Moment hierarchy for the spin-1/2 Heisenberg model on the bilayer martini lattice, J = (1, 1, 1, 1)

Spins 1/2 sit on the infinite bilayer martini lattice. Its 2D cell has eight sites (A1 to A6, B1, B2), and B1(0,−1) is B1 shifted by (0,−1) cells. Each cell's 16 bonds form four symmetry classes:
class 1, J₁ = 1: A1–A2, A1–A4, A2–A4, A3–A5, A3–A6, A5–A6 (in a layer, making triangles)
class 2, J₂ = 1: A1–B1(0,−1), A2–B1(−1,0), A3–B2(−1,0), A4–B1, A5–B2, A6–B2(0,−1) (in a layer, making three-arm stars)
class 3, J₃ = 1: A1–A6, A2–A3, A4–A5 (rungs, making dimers)
class 4, J₄ = 1: B1–B2 (rungs, making dimers)
H = Σ J Sᵢ·Sⱼ counts each bond once, with ħ = 1. Bound the ground-state energy per site, e.

Bounds and proved ranges are rounded outwards (lower ends down, upper ends up). Gaps and percentages come from the printed numbers.

Let c₁, c₂, c₃, c₄ be the means of ⟨S·S⟩ over each class. Then e = 0.75 c₁ + 0.75 c₂ + 0.375 c₃ + 0.125 c₄. Squares give a first bound. Their four-spin terms cancel by S×S = iS, and an unbonded pair is given its extreme S·S.
Let S be A1's spin, and L₁ the sum over A2, A4, L₂ the spin of B1(0,−1) and L₃ the spin of A6. For U = −2.32 S − 0.38 L₁ − 0.39 L₂ − 0.49 L₃ + iS×(0.74 L₁ + 0.78 L₂ + L₃) and V = 1.16 + S·(0.74 L₁ + 0.78 L₂ + L₃),
  0 ≤ U†·U + V² = 5.3824 + 5.8036 S·L₁ + 6.0216 S·L₂ + 7.2536 S·L₃ + 0.5551 L₁² + 1.1622 L₁·L₂ + 1.4824 L₁·L₃ + 0.6084 L₂² + 1.5522 L₂·L₃ + 0.9901 L₃².
On average S·L₁ = 2c₁, S·L₂ = c₂, S·L₃ = c₃, L₁² = 1.5 + 2c₁, L₁·L₂ ≤ 0.5, L₁·L₃ ≤ 0.5, L₂² = 0.75, L₂·L₃ ≤ 0.25 and L₃² = 0.75, so 12.7174 c₁ + 6.0216 c₂ + 7.2536 c₃ ≥ −9.124275.
Let S be B1's spin, and L₂ the sum over A1(0,1), A2(1,0), A4 and L₄ the spin of B2. For U = −2.87 S − 0.5 L₂ − 0.41 L₄ + iS×(L₂ + 0.82 L₄) and V = 1.44 + S·(L₂ + 0.82 L₄),
  0 ≤ U†·U + V² = 8.251275 + 9.49 S·L₂ + 8.077 S·L₄ + L₂² + 1.64 L₂·L₄ + 0.6724 L₄².
On average S·L₂ = 3c₂, S·L₄ = c₄, L₂² ≤ 3.75, L₂·L₄ ≤ 0.75 and L₄² = 0.75, so 28.47 c₂ + 8.077 c₄ ≥ −13.735575.
Multiplying by 0.05897 and 0.01387 and adding gives e ≥ −0.72858 + R, with the remainder R = 0.00006 c₁ + 0.00003 c₂ − 0.05275 c₃ + 0.01298 c₄ (rounded away from zero). Since c₁ ≥ −3/4, c₂ ≥ −3/4, c₃ ≤ 1/4 and c₄ ≥ −3/4, R ≥ −0.02299. So e ≥ −0.7516.

Any state bounds e from above. These repeat a unit along the given cell vectors, perhaps with commuting or disjoint gates on top, so that interval arithmetic can evaluate them on the infinite lattice.
optimized unit | repeated by | e ≤
24 unentangled spins | (1,1) (1,−2) | −0.4062
24 spins with 48 commuting gates exp(−iθSᶻSᶻ), one a bond, in local axes | (1,1) (1,−2) | −0.5446
one 16-site cluster | (1,0) (1,−2) | −0.5490
one 16-site and one 8-site cluster joined by five 4-site gates | (1,1) (1,−2) | −0.5836

The matrix ⟨P†Q⟩ over any list of operators is positive semidefinite in every state. A ground state averaged over symmetries keeps its energy, so entries can be equated under translations and 12 point operations, and many vanish or coincide by spin symmetries and time reversal. Optimizing over the remaining entries, or moments, is a semidefinite program, whose dual certificate is verified in interval arithmetic. Lists are centred on A1 and B1, with 1 included, and reach is the sum of an operator's sites' distances from the centre, in bonds. For example, with A1, A2, B1(0,−1) as sites 0 to 2, the matrix's real part, summed over components, includes
P \ Q | S₀ | S₁ | S₂ | iS₀×S₁ | iS₀×S₂
S₀ | 3/4 | c₁ | c₂ | −c₁ | −c₂
S₁ | c₁ | 3/4 | ⟨S₁·S₂⟩ | c₁ | 0
S₂ | c₂ | ⟨S₁·S₂⟩ | 3/4 | 0 | c₂
iS₀×S₁ | −c₁ | c₁ | 0 | 3/8 − (1/2)c₁ | (1/2)⟨S₁·S₂⟩
iS₀×S₂ | −c₂ | 0 | c₂ | (1/2)⟨S₁·S₂⟩ | 3/8 − (1/2)c₂

rung | operators added (how many at each centre) | moments | e ≥ | relative gap to −0.5836 | uncertified c₁, c₂, c₃, c₄ | seconds
1 | Sᵢ to reach 1 (5+5) | 8 | −1.2188 | 109% | −0.38, −0.75, −0.75, −0.75 | <0.1
2 | Sᵢ to reach 4 (44+44) | 73 | −1.2188 | 109% | −0.38, −0.75, −0.75, −0.75 | <0.1
3 | Sᵢ·Sⱼ on bonds to reach 6 (34+40) | 177 | −0.8496 | 46% | −0.25, −0.52, −0.59, −0.44 | 0.1
4 | Sᵢ×Sⱼ on bonds to reach 6 (34+40) | 373 | −0.6436 | 10% | −0.23, −0.35, −0.44, −0.35 | 0.2
5 | rank-2 SᵢSⱼ on bonds to reach 6 (34+40) | 373 | −0.6436 | 10% | −0.23, −0.35, −0.44, −0.35 | 0.3
6 | products of spins two steps apart to reach 3 (48+45) | 813 | −0.6365 | 9.1% | −0.21, −0.35, −0.46, −0.34 | 0.7
7 | three-spin products to reach 3 (64+72) | 1261 | −0.6232 | 6.8% | −0.19, −0.34, −0.47, −0.37 | 2
8 | Sᵢ to reach 5 (67+71); Sᵢ·Sⱼ on bonds to reach 10 (113+118); Sᵢ×Sⱼ on bonds to reach 10 (113+118); rank-2 SᵢSⱼ on bonds to reach 10 (113+118); products of spins two steps apart to reach 5 (123+162); three-spin products to reach 4 (92+84) | 4355 | −0.6183 | 5.9% | −0.19, −0.34, −0.48, −0.37 | 51
Rank 2 is the symmetric traceless part of the tensor product, and pairs two steps apart get all three products. Three-spin products live on connected triples, as Sᵢ(Sⱼ·Sₖ) and Sᵢ·(Sⱼ×Sₖ). The levels of a two-arm star require c₂ + c₃ ≥ −1, but rungs 1, 2 and 3 have −1.50, −1.50 and −1.11. Rung 4 has −0.79.

Starting from rung 7's −0.6232, each group of operators is either dropped or extended by one shell, and the extensions' gains were used to choose rung 8:
operators | e ≥ if dropped | next reach (how many) | moments | e ≥ if extended
Sᵢ | −0.6266 | 5 (67+71) | 1601 | −0.6230
Sᵢ·Sⱼ on bonds | −0.6237 | 7 (62+64) | 1450 | −0.6228
Sᵢ×Sⱼ on bonds | −0.6282 | 7 (62+64) | 1637 | −0.6209
rank-2 SᵢSⱼ on bonds | −0.6232 | 7 (62+64) | 1826 | −0.6232
products of spins two steps apart | −0.6244 | 4 (117+126) | 1873 | −0.6218
three-spin products | −0.6365 | 4 (92+84) | 1618 | −0.6225
Dropping three-spin products costs most, 0.0133 or 34% of that rung's gap. Of the extensions that were run, that of Sᵢ×Sⱼ on bonds gains most, 0.0023 or 5.8% of that rung's gap. Adding Sᵢ·Sⱼ on bonds gained 0.3692 at first, but only 0.0005 of that is lost by dropping them now.

Rung 8 raises the −0.7516 worked out above to −0.6183, with a separate certificate that isn't printed. So −0.6183 ≤ e ≤ −0.5836, which is 0.1774 to 0.2121 below the unentangled state's −0.4062. Diagonalizing 16 sites with periods (1,0) (1,−2) gives an uncertified −0.5945. Minimizing and maximizing a mean under rung 7 and e ≤ −0.5836 bounds it too.
symmetry-averaged mean | rung 8, uncertified | best trial state | proved range
c₁ | −0.188 | −0.170 | −0.244 to −0.084
c₂ | −0.338 | −0.299 | −0.412 to −0.189
c₃ | −0.475 | −0.491 | not run
c₄ | −0.369 | −0.384 | −0.635 to −0.043
S·S on A1–B2(0,−1) (2 steps) | 0.209 | not run | 0.106 to 0.247
S·S on A1–A3 (2 steps) | 0.123 | not run | 0.055 to 0.142
S·S on A1–A5(0,−1) (3 steps) | −0.163 | not run | −0.336 to 0.048
S·S on A1–B2 (3 steps) | −0.083 | not run | not run
S·S on A1–A3(1,0) (4 steps) | 0.066 | not run | not run

At other values of J₂, rung 7 and a state with commuting gates, its repeating unit and angles chosen afresh for each row, give these bounds, beside the rung's uncertified means:
J₂ | e ≥ | e ≤ | relative gap | c₁ | c₂ | c₃ | c₄ | S·S on A1–B2(0,−1)
0.25 | −0.4839 | −0.4011 | 21% | −0.21 | −0.10 | −0.59 | −0.71 | 0.09
0.5 | −0.5133 | −0.4358 | 18% | −0.20 | −0.22 | −0.55 | −0.59 | 0.17
0.75 | −0.5624 | −0.4860 | 16% | −0.19 | −0.30 | −0.51 | −0.46 | 0.20
1.25 | −0.6901 | −0.6081 | 13% | −0.19 | −0.37 | −0.45 | −0.30 | 0.21
1.5 | −0.7604 | −0.6745 | 13% | −0.18 | −0.38 | −0.43 | −0.27 | 0.21
2 | −0.9060 | −0.8132 | 11% | −0.18 | −0.39 | −0.40 | −0.22 | 0.21